Ground-state bootstrap of a tetrahedron of quartic oscillators

On the whole of ℝ⁴, with ħ = 1, H = ½(p_x² + p_y² + p_z² + p_w²) + V and
  V = 0.5(x² + y² + z² + w²) + (x⁴ + y⁴ + z⁴ + w⁴) − (xz + zw) − 0.25(xw + xy + yw + yz).
Bound the ground energy E₀ on both sides.

Bounds, including derived ones, are rounded outwards (lower ones down, upper ones up). Widths and growth factors come from the printed numbers, and keep two significant digits.

Expanded, V = x⁴ + y⁴ + z⁴ + w⁴ + 0.5x² − 0.25xy − xz − 0.25xw + 0.5y² − 0.25yz − 0.25yw + 0.5z² − zw + 0.5w². The ground state is invariant under (x, y, z, w) → (−x, −y, −z, −w) and (x, w) → (w, x). The partial derivatives of V are
  V_x = 4x³ + x − 0.25y − z − 0.25w
  V_y = 4y³ − 0.25x + y − 0.25z − 0.25w
  V_z = 4z³ − x − 0.25y + z − w
  V_w = 4w³ − 0.25x − 0.25y − z + w
Stationarity, ⟨[H, O]⟩ = 0, gives
  O = xp_x: ⟨p_x²⟩ = 4⟨x⁴⟩ + ⟨x²⟩ − 0.25⟨xy⟩ − ⟨xz⟩ − 0.25⟨xw⟩
  O = yp_y: ⟨p_y²⟩ = 4⟨y⁴⟩ − 0.25⟨xy⟩ + ⟨y²⟩ − 0.25⟨yz⟩ − 0.25⟨yw⟩
  O = zp_z: ⟨p_z²⟩ = 4⟨z⁴⟩ − ⟨xz⟩ − 0.25⟨yz⟩ + ⟨z²⟩ − ⟨zw⟩
  O = xp_y − yp_x: −4⟨x³y⟩ + 4⟨xy³⟩ − 0.25⟨x²⟩ − 0.25⟨xz⟩ − 0.25⟨xw⟩ + 0.25⟨y²⟩ + ⟨yz⟩ + 0.25⟨yw⟩ = 0
  O = xp_z − zp_x: −4⟨x³z⟩ + 4⟨xz³⟩ − ⟨x²⟩ − 0.25⟨xy⟩ − ⟨xw⟩ + 0.25⟨yz⟩ + ⟨z²⟩ + 0.25⟨zw⟩ = 0
  O = yp_z − zp_y: −4⟨y³z⟩ + 4⟨yz³⟩ − ⟨xy⟩ + 0.25⟨xz⟩ − 0.25⟨y²⟩ − ⟨yw⟩ + 0.25⟨z²⟩ + 0.25⟨zw⟩ = 0
So E₀ = ⟨ε⟩, with ε = 3x⁴ + 3y⁴ + 3z⁴ + 3w⁴ + x² − 0.5xy − 2xz − 0.5xw + y² − 0.5yz − 0.5yw + z² − 2zw + w².

Every state has ⟨O†O⟩ ≥ 0, and the ground state also has ⟨O†[H, O]⟩ ≥ 0, as O cannot lower its energy. For O = ∂_x + W, with a polynomial W, these are ⟨P⟩ ≥ 0 and ⟨N⟩ ≥ 0, where
  P = xV_x + W² − W_x, N = ½V_xx − 2WV_x + 0.5|∇W|², and likewise in the other variables.

From below:
  O = ∂_x + 1.5x − 0.1y − 0.3z − 0.1w: P₁ = 4x⁴ + 3.25x² − 0.55xy − 1.9xz − 0.55xw + 0.01y² + 0.06yz + 0.02yw + 0.09z² + 0.06zw + 0.01w² − 1.5
  O = ∂_y − 0.1x + 1.5y − 0.1z − 0.1w: P₂ = 4y⁴ + 0.01x² − 0.55xy + 0.02xz + 0.02xw + 3.25y² − 0.55yz − 0.55yw + 0.01z² + 0.02zw + 0.01w² − 1.5
  O = ∂_z − 0.3x − 0.1y + 1.5z − 0.3w: P₃ = 4z⁴ + 0.09x² + 0.06xy − 1.9xz + 0.18xw + 0.01y² − 0.55yz + 0.06yw + 3.25z² − 1.9zw + 0.09w² − 1.5
  O = ∂_w − 0.1x − 0.1y − 0.3z + 1.5w: P₄ = 4w⁴ + 0.01x² + 0.02xy + 0.06xz − 0.55xw + 0.01y² + 0.06yz − 0.55yw + 0.09z² − 1.9zw + 3.25w² − 1.5
  ε − 0.5P₁ − 0.5P₂ − 0.5P₃ − 0.5P₄ = x⁴ + y⁴ + z⁴ + w⁴ − 0.68x² + 0.01xy − 0.14xz − 0.05xw − 0.64y² − 0.01yz + 0.01yw − 0.72z² − 0.14zw − 0.68w² + 3
This is 2.39 plus a sum of squares, whose exact Gram matrix has size 11.
Hence E₀ ≥ 2.39.

From above:
  O = ∂_x + 2.7x: N₅ = −21.6x⁴ + 0.6x² + 1.35xy + 5.4xz + 1.35xw + 4.145
  O = ∂_y + 2.6y: N₆ = −20.8y⁴ + 1.3xy + 0.8y² + 1.3yz + 1.3yw + 3.88
  O = ∂_z + 2.8z: N₇ = −22.4z⁴ + 5.6xz + 1.4yz + 0.4z² + 5.6zw + 4.42
  O = ∂_w + 2.7w: N₈ = −21.6w⁴ + 1.35xw + 1.35yw + 5.4zw + 0.6w² + 4.145
  −ε − 0.19N₅ − 0.2N₆ − 0.18N₇ − 0.19N₈ = 1.104x⁴ + 1.16y⁴ + 1.032z⁴ + 1.104w⁴ − 1.114x² − 0.0165xy − 0.034xz − 0.013xw − 1.16y² − 0.012yz − 0.0165yw − 1.072z² − 0.034zw − 1.114w² − 3.1467
This is −4.4 plus a sum of squares, whose exact Gram matrix has size 11.
Hence E₀ ≤ 4.4.

Give weight 1 to x, y, z and w and weight 2 to each momentum. Both conditions, for all O up to a total weight, and stationarity, for products of two such O, form a semidefinite program in the moments. Its least and greatest ⟨H⟩ bound E₀, and its duals are checked exactly. The width between the bounds is relative to the zero-point energy, E₀ − min V ≈ 3.26.

constraints | free moments | lower | upper | width | seconds
⟨V⟩ with position moments only | 29 | −0.0903 | none | — | 0.05
weight 2, without ⟨O†[H, O]⟩ ≥ 0 | 26 | 2.51 | none | — | 0.06
weight 2 (19 operators) | 26 | 2.51 | 4.28 | 0.54 | 0.09
weight 3 (55 operators) | 88 | 3.1671 | 3.237 | 0.021 | 0.8
weight 4 (140 operators) | 228 | 3.172259 | 3.17314 | 2.7×10⁻⁴ | 16

Trial states give E₀ ≤ 3.216 (Hartree product) and E₀ ≤ 3.172283 (15 oscillator states a variable). The bootstrap's upper bound passes the first at weight 4.

With constraints left out at weight 3, each bound's distance from the opposite end of the best interval, [3.172259, 3.172283], grows by the factor in brackets:

restriction | lower | upper
no O above weight 2 mixes variables | 3.1648 (×1.4) | 3.251 (×1.2)
⟨O†O⟩ only without momenta | 1.34 (×350) | 4.17 (×15)
⟨O†O⟩ only to weight 2 | 2.51 (×130) | 4.28 (×17)
no O of weight 3 acts on y | 3.01 (×31) | 3.49 (×4.9)
no O of weight 3 acts on z | 2.99 (×35) | 3.50 (×5.1)

The same constraints bound other means. The further columns are uncertified.

mean of | certified at weight 3 | a loose optimum at weight 2, without ⟨O†[H, O]⟩ ≥ 0 | Hartree product state
x² | [0.255, 0.269] | 0.36 | 0.26
y² | [0.2511, 0.2610] | 0.34 | 0.26
z² | [0.259, 0.276] | 0.38 | 0.26
xy | [0.0075, 0.0166] | 0.034 | 0 within 10⁻⁴
zw | [0.033, 0.046] | 0.099 | 0 within 10⁻⁴
x⁴ | [0.1900, 0.1991] | 0.13 | 0.18
p_x² | [0.982, 1.008] | 0.76 | 0.99

The covariance of x and y is in [0.0075, 0.0166], so they are correlated. The variance of x is at least 0.255, so the dipole sum rule makes its polarizability at least 4 × 0.255² ≥ 0.260. The harmonic approximation min V + ½Σω, with min V ≈ −0.0903 and ω ≈ 1.083, 1.437, 1.740, 2.121, gives 3.1002, which is provably too low.